Is there a complete gap above band 2 of a rectangular lattice with plane group pg?

An atom in the infinite continuum has H = −∇² + V with

V = 6 sin x sin y + 6 sin x cos y − 3 sin 2x sin y.

The coordinates are the phases bᵢ·r of the cell's reciprocal basis, so ∇² = ∂x² + 2∂y², with energies in units of ħ²b₁²/2m. Reciprocal vectors G = (h, j) have integer entries, and |G|² = h² + 2j². Bound Δ = min E₃(k) − max E₂(k), over the whole Brillouin zone of the primitive cell.

Bounds are rounded outwards (lower ones down, upper ones up), and squared distances are rounded up. Percentages and bounds on Δ come from the printed numbers, unless marked “before rounding” or “by slope”.

Term by term V ≥ −(6×1 + 6×1 + 3×1) = −15, and subdividing the cell proves V ≥ v = −9.47. Treated as separate oscillators (uncertified), the wells give Δ ≈ 4.9.

well at (in units of π) | per primitive cell | V | curvatures κ | quanta √(2κ) | lowest level
(1.37, 0.30) | 2 | −9.46 | 12.2, 21.5 | 4.94, 6.56 | −3.71

Symmetry and time reversal leave 1/4 of the zone, a quadrilateral with corners Γ = (0, 0), X = (1/2, 0), Y = (0, 1/2) and S = (1/2, 1/2), where |k|² ≤ 3/4. Plane waves up to a cutoff give upper bounds. On the rest H(k) ≥ d(G) = (|G| − |k|max)² − 9.47. If every d exceeds −0.7, subtracting Σ V|G⟩⟨G|V/(d + 0.7) over them (Schur) gives a lower matrix, whose levels below −0.7 are lower bounds at every k. Where a coarse search puts the edges, the two matrices give:

G² up to | waves | least d | E₂ at Γ | E₃ at Γ
4 | 11 | (√6 − 0.866)² − 9.47 ≈ −7.0 | ≤ −3.05, no lower bound | ≤ 0.39, no lower bound
11 | 27 | (√12 − 0.866)² − 9.47 ≈ −2.7 | ≤ −4.12, no lower bound | ≤ −0.82, no lower bound
22 | 51 | (√24 − 0.866)² − 9.47 ≈ 6.8 | [−4.293, −4.257] | [−0.993, −0.937]
44 | 101 | (√48 − 0.866)² − 9.47 ≈ 27.3 | [−4.26819, −4.26810] | [−0.95530, −0.95524]

With 101 waves, the symmetry points and corners show that Δ ≤ −0.95 + 4.27 = 3.32:

k | levels for V = 0 | lower bands, roughly | E₂ | E₃
Γ | 0, 1 (×2) | −4.3 | [−4.27, −4.26] | [−0.96, −0.95]
X | 1/4 (×2), 9/4 (×6) | −4.3 | [−4.28, −4.27] | [−0.82, −0.81]
Y | 1/2 (×2), 3/2 (×4) | −4.3 | [−4.31, −4.30] | [−0.79, −0.78]
S | 3/4 (×4) | −4.3 | [−4.31, −4.30] | [−0.80, −0.79]

In between, use that H(k) − |k|² is affine in k. Cut the domain into six cells and freeze the two lowest states of each centre. Their top Ritz value is at least E₂ and convex in k, so the corners prove E₂ ≤ −4.18:

corners | top Ritz value there
Γ, (0, 1/4), (1/4, 1/4) | −4.20, −4.25, −4.23
Γ, X, (1/4, 1/4) | −4.18, −4.19, −4.22
(0, 1/4), Y, (1/4, 1/4) | −4.25, −4.23, −4.23
(1/4, 1/4), Y, S | −4.22, −4.21, −4.21
(1/4, 1/4), X, (1/2, 1/4) | −4.23, −4.21, −4.26
(1/4, 1/4), (1/2, 1/4), S | −4.23, −4.26, −4.23

For E₃, cut the domain afresh, and in each cell add to the lower matrix a large multiple of the projector on the centre's two lowest states. That has rank two, so the least eigenvalue μ is still at most E₃. For any point c, μ − |k − c|² is concave in k, so its least value at the corners bounds the whole cell. With rounded entries this gives E₃ ≥ −1.01:

corners | μ there | c | squared distance to c | least difference
Γ, (0, 1/4), (1/4, 1/4) | −0.97, −0.92, −0.91 | (0.09, 0.09) | 0.03, 0.06, 0.08 | −1.00
Γ, (1/4, 0), (1/4, 1/4) | −0.99, −0.92, −0.89 | (0.06, 0.06) | 0.02, 0.05, 0.11 | −1.01
(0, 1/4), Y, (1/4, 1/4) | −0.92, −0.82, −0.91 | (0.1, 0.27) | 0.02, 0.12, 0.03 | −0.94
(1/4, 0), X, (1/4, 1/4) | −0.92, −0.85, −0.90 | (0.25, 0.1) | 0.02, 0.09, 0.05 | −0.95
(1/4, 1/4), Y, S | −0.89, −0.86, −0.87 | (0.26, 0.41) | 0.06, 0.09, 0.08 | −0.95
(1/4, 1/4), X, S | −0.90, −0.86, −0.86 | (0.5, 0.25) | 0.07, 0.13, 0.13 | −0.99

Conversely, E₂ ≥ −4.26819 at Γ and E₃ ≤ −0.95524 there too, so Δ ≤ 3.31295. The slack is the distance to that, as a share of its size. Now bisect the worst cell repeatedly, each half keeping its parent's bound if that is better. Here the corner values and distances aren't rounded. For comparison, the last column uses only that √(E + 9.47) has slope at most 1 in k, with at least as many cells.

cells | max E₂ ≤ | min E₃ ≥ | Δ ≥ | slack | time | Δ ≥, by slope
2 + 2 | −4.00 | −1.19 | 2.81 | 15% | 25 ms | −1.81
6 + 6 | −4.18 | −1.00 | 3.18 | 4.0% | 0.1 s | 0.49
24 + 24 | −4.250 | −0.956 | 3.294 | 0.57% | 0.4 s | 1.89
100 + 24 | −4.26754 | −0.95540 | 3.31214 | 0.024% | 0.8 s | 2.63

So 3.31214 ≤ Δ ≤ 3.31295, and the gap is complete. Before rounding, the cutoff's uncertainty in the two levels behind the upper bound makes up 16% of this interval. Discarding the cells whose bounds rule them out puts the minimum within 0.028 of Γ, up to symmetry. The oscillator estimate is about 1.5 times the gap.

The same proof at other depths gives:

V scaled by | max E₂ | min E₃ | Δ
0.25 | [0.19, 0.20] | [0.85, 0.86] | [0.65, 0.67]
0.5 | [−1.15, −1.13] | [0.48, 0.49] | [1.61, 1.64]
0.75 | [−2.65, −2.64] | [−0.12, −0.11] | [2.52, 2.54]
1 | [−4.26819, −4.26754] | [−0.95540, −0.95524] | [3.31214, 3.31295]